Sturmian bounds for He₄H⁸⁺ as a square pyramid

Nuclei 1–4 (charge 2) are at height z = 0, 1.75 from the z axis, at azimuths 0°, 90°, 180° and 270°; nucleus 5 (charge 1) is at (0,0,1.5). They are held fixed. An electron in ℝ³, at distances r₁, …, r₅ from them, has H = −½Δ − 2/r₁ − 2/r₂ − 2/r₃ − 2/r₄ − 1/r₅ in atomic units. We enclose its ground energy E.

Bounds are rounded outwards (lower ones down, upper ones up), and the ratios Mv/v up for E's lower bound and down for its upper one. Gaps and percentages of −E come from the printed bounds.

The point group C₄v makes the sites within {1–4} equivalent. The table gives the distances Rᵢⱼ, the potential of the other charges Zⱼ, and ⟨H⟩ (rounded up) in each nucleus's own 1s orbital. Distances, overlaps and matrices are shown rounded, but used unrounded.
site | to 1 | to 2 | to 3 | to 4 | to 5 | Σ Zⱼ/Rᵢⱼ | 1s energy
1 | 0 | 2.47 | 3.5 | 2.47 | 2.30 | 2.62 | −4.62
5 | 2.30 | 2.30 | 2.30 | 2.30 | 0 | 3.47 | −3.85
Site 1 gives E ≤ −4.62, and merging all 9 units of charge gives E ≥ −40.5.

In the inner product of −½Δ + k²/2, k/rᵢ = Σₙ Pᵢₙ/n, where Pᵢₙ projects on the n² Sturmians of shell n about site i (hydrogen orbitals, all with exponent k). So H ≥ −k²/2 exactly when K = Σ ZᵢPᵢₙ/n is at most k (Birman–Schwinger). Past shell N, replacing 1/n by 1/(N+1) raises K and gives a lower bound on E, while replacing it by 0 gives an upper bound. As Σₙ Pᵢₙ = 1, either leaves a finite matrix.

For N = 1, K ≤ 4.5 + ½Σ ZᵢPᵢ₁, and that sum's nonzero eigenvalues are those of Mᵢⱼ = S(Rᵢⱼ)Zⱼ, with the overlap S(R) = (1+kR)e^(−kR). For a positive v, the top one lies between the least and greatest (Mv)ᵢ/vᵢ (Collatz–Wielandt). At k = 5.6, S(2.30) = 3.4×10⁻⁵ and the rest are under 0.0005. With v = 1 the greatest ratio is 2.001. So K ≤ 4.5 + 2.001/2 ≤ 5.6, and E ≥ −15.68.
For the upper bound, K ≥ Σ ZᵢPᵢ₁. At k = 2.1, S(2.30) = 0.046, S(2.47) = 0.034 and S(3.5) = 0.0054. With v = 1 on {1–4} alone the least ratio is 2.147. So K reaches 2.147 ≥ 2.1, and E ≤ −2.205.

More shells, with k tuned, give these bounds in interval arithmetic. Only functions invariant under C₄v are needed, as the ground state is positive.
N | functions | tail 9/(N+1) | lower | upper | gap/(−E) | time
1 | 2 | 9/2 | −15.2 | −2.3 | 261% | 10 ms
2 | 7 | 3 | −9.40 | −2.71 | 136% | 10 ms
3 | 16 | 9/4 | −7.05 | −3.51 | 72% | 10 ms
4 | 30 | 9/5 | −5.89 | −4.21 | 34% | 10 ms
6 | 80 | 9/7 | −5.17 | −4.74 | 8.7% | 20 ms
8 | 166 | 1 | −5.03 | −4.84 | 3.8% | 40 ms
12 | 488 | 9/13 | −4.973 | −4.915 | 1.2% | 0.2 s
16 | 1076 | 9/17 | −4.959 | −4.931 | 0.57% | 1.6 s
19 | 1740 | 9/20 | −4.955 | −4.937 | 0.36% | 4.6 s
From N = 12 to 19 the gap falls like N^−2.5. The upper bound passes site 1's −4.62 by N = 6. An uncertified Ritz calculation in 287 Gaussians gives −4.948.

A cut only misprices the weight beyond it. Here, uncertified, are the N = 19 trial state's weights ⟨Pᵢₙ⟩ in percent, the Gaussians' ⟨1/rᵢ⟩ = −∂E/∂Zᵢ, and the same derivative of the N = 2 lower bound.
site | n=1 | 2 | 3 | 4 | 5 | 6 | 7 | n>7 | ⟨1/rᵢ⟩ | at N=2
1 | 16.2 | 8.9 | 11.1 | 17.1 | 18.3 | 10.5 | 3.9 | 14.0 | 0.713 | 2.16
5 | 2.7 | 9.5 | 21.9 | 27.4 | 16.2 | 7.0 | 5.1 | 10.2 | 0.543 | 1.44
So ⟨−½Δ⟩ ≈ −4.948 + 8×0.713 + 0.543 ≈ 1.3. Cutting only some sites from 12 shells to 2 drops the lower bound from −4.973 to −8.485 for {1–4} (71% of −E) and −5.212 for {5} (4.8%).

Multiplying every length by t, at N = 12, with the nuclear repulsion U ≥ 12.22/t:
t | E | gap/(−E) | E + U at least
0.25 | [−13.9751, −13.9664] | 0.062% | 34.9
0.5 | [−8.452, −8.438] | 0.17% | 15.9
0.75 | [−6.175, −6.147] | 0.46% | 10.1
1 | [−4.973, −4.915] | 1.2% | 7.24
1.25 | [−4.29, −4.17] | 2.9% | 5.48
1.5 | [−3.90, −3.69] | 5.7% | 4.24
2 | [−3.51, −3.10] | 13% | 2.60
E rises with t (Lieb–Simon), so each row's lower bound holds out to the next, starting from −40.5 at t = 0. That keeps E + U above He⁺'s −2 for all t ≤ 2.